Ground-state bootstrap of a double well coupled to two harmonic modes

On the whole of ℝ³, with ħ = 1, H = ½(p_x² + p_y² + p_z²) + V and
  V = 0.5(x² − 1)² + 0.1x + 2y² + 0.5x²y² + (z − y)².
Bound the ground energy E₀ on both sides.

Bounds, including derived ones, are rounded outwards (lower ones down, upper ones up). Widths, growth factors and percentages come from the printed numbers, and keep two significant digits.

Expanded, V = 0.5x⁴ + 0.5x²y² − x² + 3y² − 2yz + z² + 0.1x + 0.5. The ground state is invariant under (y, z) → (−y, −z). The partial derivatives of V are
  V_x = 2x³ + xy² − 2x + 0.1
  V_y = x²y + 6y − 2z
  V_z = −2y + 2z
Stationarity, ⟨[H, O]⟩ = 0, gives
  O = xp_x: ⟨p_x²⟩ = 2⟨x⁴⟩ + ⟨x²y²⟩ − 2⟨x²⟩ + 0.1⟨x⟩
  O = yp_y: ⟨p_y²⟩ = ⟨x²y²⟩ + 6⟨y²⟩ − 2⟨yz⟩
  O = zp_z: ⟨p_z²⟩ = −2⟨yz⟩ + 2⟨z²⟩
  O = p_x: 2⟨x³⟩ + ⟨xy²⟩ − 2⟨x⟩ + 0.1 = 0
  O = yp_z − zp_y: −⟨x²yz⟩ − 2⟨y²⟩ − 4⟨yz⟩ + 2⟨z²⟩ = 0
So E₀ = ⟨ε⟩, with ε = 1.5x⁴ + 1.5x²y² − 2x² + 6y² − 4yz + 2z² + 0.15x + 0.5.

Every state has ⟨O†O⟩ ≥ 0, and the ground state also has ⟨O†[H, O]⟩ ≥ 0, as O cannot lower its energy. For O = ∂_x + W, with a polynomial W, these are ⟨P⟩ ≥ 0 and ⟨N⟩ ≥ 0, where
  P = xV_x + W² − W_x, N = ½V_xx − 2WV_x + 0.5|∇W|², and likewise in the other variables.

From below:
  O = ∂_x + 0.1 + 0.4x − 0.1x²: P₁ = 2.01x⁴ + x²y² − 0.08x³ − 1.86x² + 0.38x − 0.39
  O = ∂_y + 2.3y − 0.5z: P₂ = x²y² + 11.29y² − 4.3yz + 0.25z² − 2.3
  O = ∂_z − 0.5y + 1.2z: P₃ = 0.25y² − 3.2yz + 3.44z² − 1.2
  ε − 0.5P₁ − 0.5P₂ − 0.5P₃ = 0.495x⁴ + 0.5x²y² + 0.04x³ − 1.07x² + 0.23y² − 0.25yz + 0.155z² − 0.04x + 2.445
This equals 1.85 + 0.5x²y² + Σ vᵀGv, where the positive pivots of G's Gaussian elimination show that it is a sum of squares:
  v = (x², x, 1), G = [0.495, 0.02, −0.54; 0.02, 0.01, −0.02; −0.54, −0.02, 0.595], pivots ≈ 0.50, 0.0092, 0.0055
  v = (z, y), G = [0.155, −0.125; −0.125, 0.23], pivots ≈ 0.16, 0.13
Hence E₀ ≥ 1.85.

From above:
  O = ∂_x + 2.4x: N₄ = −9.6x⁴ − 4.8x²y² + 12.6x² + 0.5y² − 0.48x + 1.88
  O = ∂_y + 2.7y: N₅ = −5.4x²y² + 0.5x² − 32.4y² + 10.8yz + 6.645
  O = ∂_z + 1.4z: N₆ = 5.6yz − 5.6z² + 1.98
  −ε − 0.16N₄ − 0.19N₅ − 0.36N₆ + 0.03V_x = 0.036x⁴ + 0.294x²y² + 0.06x³ + 0.03xy² − 0.111x² + 0.076y² − 0.068yz + 0.016z² − 0.1332x − 2.77315
This equals −2.94 + Σ vᵀGv:
  v = (x², x, 1), G = [0.036, 0.03, −0.07; 0.03, 0.029, −0.0666; −0.07, −0.0666, 0.16685], pivots ≈ 0.036, 0.0040, 0.014
  v = (z, xy, y), G = [0.016, 0, −0.034; 0, 0.294, 0.015; −0.034, 0.015, 0.076], pivots ≈ 0.016, 0.29, 0.0030
Hence E₀ ≤ 2.94.

Give weight 1 to x and y and weight 2 to z and each momentum. Both conditions, for all O up to a total weight, and stationarity, for products of two such O, form a semidefinite program in the moments. Its least and greatest ⟨H⟩ bound E₀, and its duals are checked exactly. The width between the bounds is relative to the zero-point energy, E₀ − min V ≈ 2.58.

constraints | free moments | lower | upper | width | seconds
⟨V⟩ with position moments only | 11 | −0.1013 | none | — | 0.05
weight 2, without ⟨O†[H, O]⟩ ≥ 0 | 10 | 1.96 | none | — | 0.07
weight 2 (10 operators) | 13 | 1.96 | 2.79 | 0.32 | 0.1
weight 3 (22 operators) | 37 | 2.461 | 2.59 | 0.050 | 0.2
weight 4 (49 operators) | 75 | 2.473828 | 2.4766 | 0.0011 | 2
weight 5 (91 operators) | 157 | 2.47390747 | 2.4739124 | 1.9×10⁻⁶ | 21
weight 6 (168 operators) | 262 | 2.47390795 | 2.47390796 | 3.9×10⁻⁹ | 220

Trial states give E₀ ≤ 2.553 (Hartree product) and E₀ ≤ 2.47390799 (24 oscillator states a variable). The bootstrap's upper bound passes the first at weight 4.

With constraints left out at weight 4, each bound's distance from the opposite end of the best interval, [2.47390795, 2.47390796], grows by the factor in brackets:

restriction | lower | upper
momenta appear in no product | 2.457 (×210) | 2.72 (×91)
no product of two momenta | 2.47296 (×12) | 2.4835 (×3.6)
⟨O†O⟩ only without momenta | 2.13 (×4300) | 2.60 (×47)
⟨O†[H, O]⟩ ≥ 0 only to weight 3, stationarity kept | 2.462 (×150) | 2.59 (×43)
no O of weight 4 acts on x | 2.461 (×160) | 2.59 (×43)

The same constraints bound other means. The further columns are uncertified.

mean of | certified at weight 4 | a loose optimum at weight 2, without ⟨O†[H, O]⟩ ≥ 0 | Hartree product state
x | [−0.1350, −0.1252] | −0.021 | −0.13
x² | [0.5717, 0.5748] | 1.10 | 0.58
y² | [0.21795, 0.21802] | 0.23 | 0.19
z² | [0.41536, 0.41541] | 0.42 | 0.35
x²y² | [0.11899, 0.11961] | 0 within 10⁻⁴ | 0.11
yz | [0.08698, 0.08703] | 0.096 | 0 within 10⁻⁴
x²z² | [0.2356, 0.2369] | not fixed | 0.20
x⁴ | [0.7783, 0.7839] | 1.22 | 0.78
p_x² | [0.5192, 0.5246] | 0.23 | 0.52

The covariance of x² and y² is in [−0.0064, −0.0049], so they are anticorrelated. The variance of y is at least 0.217, so the dipole sum rule makes its polarizability at least 4 × 0.217² ≥ 0.188. A Gaussian with variances 0.48, 0.2 and 0.35, centred at (−0.09, 0, 0), gives E₀ ≤ 2.602, above the best upper bound by 5.0% of the zero-point energy.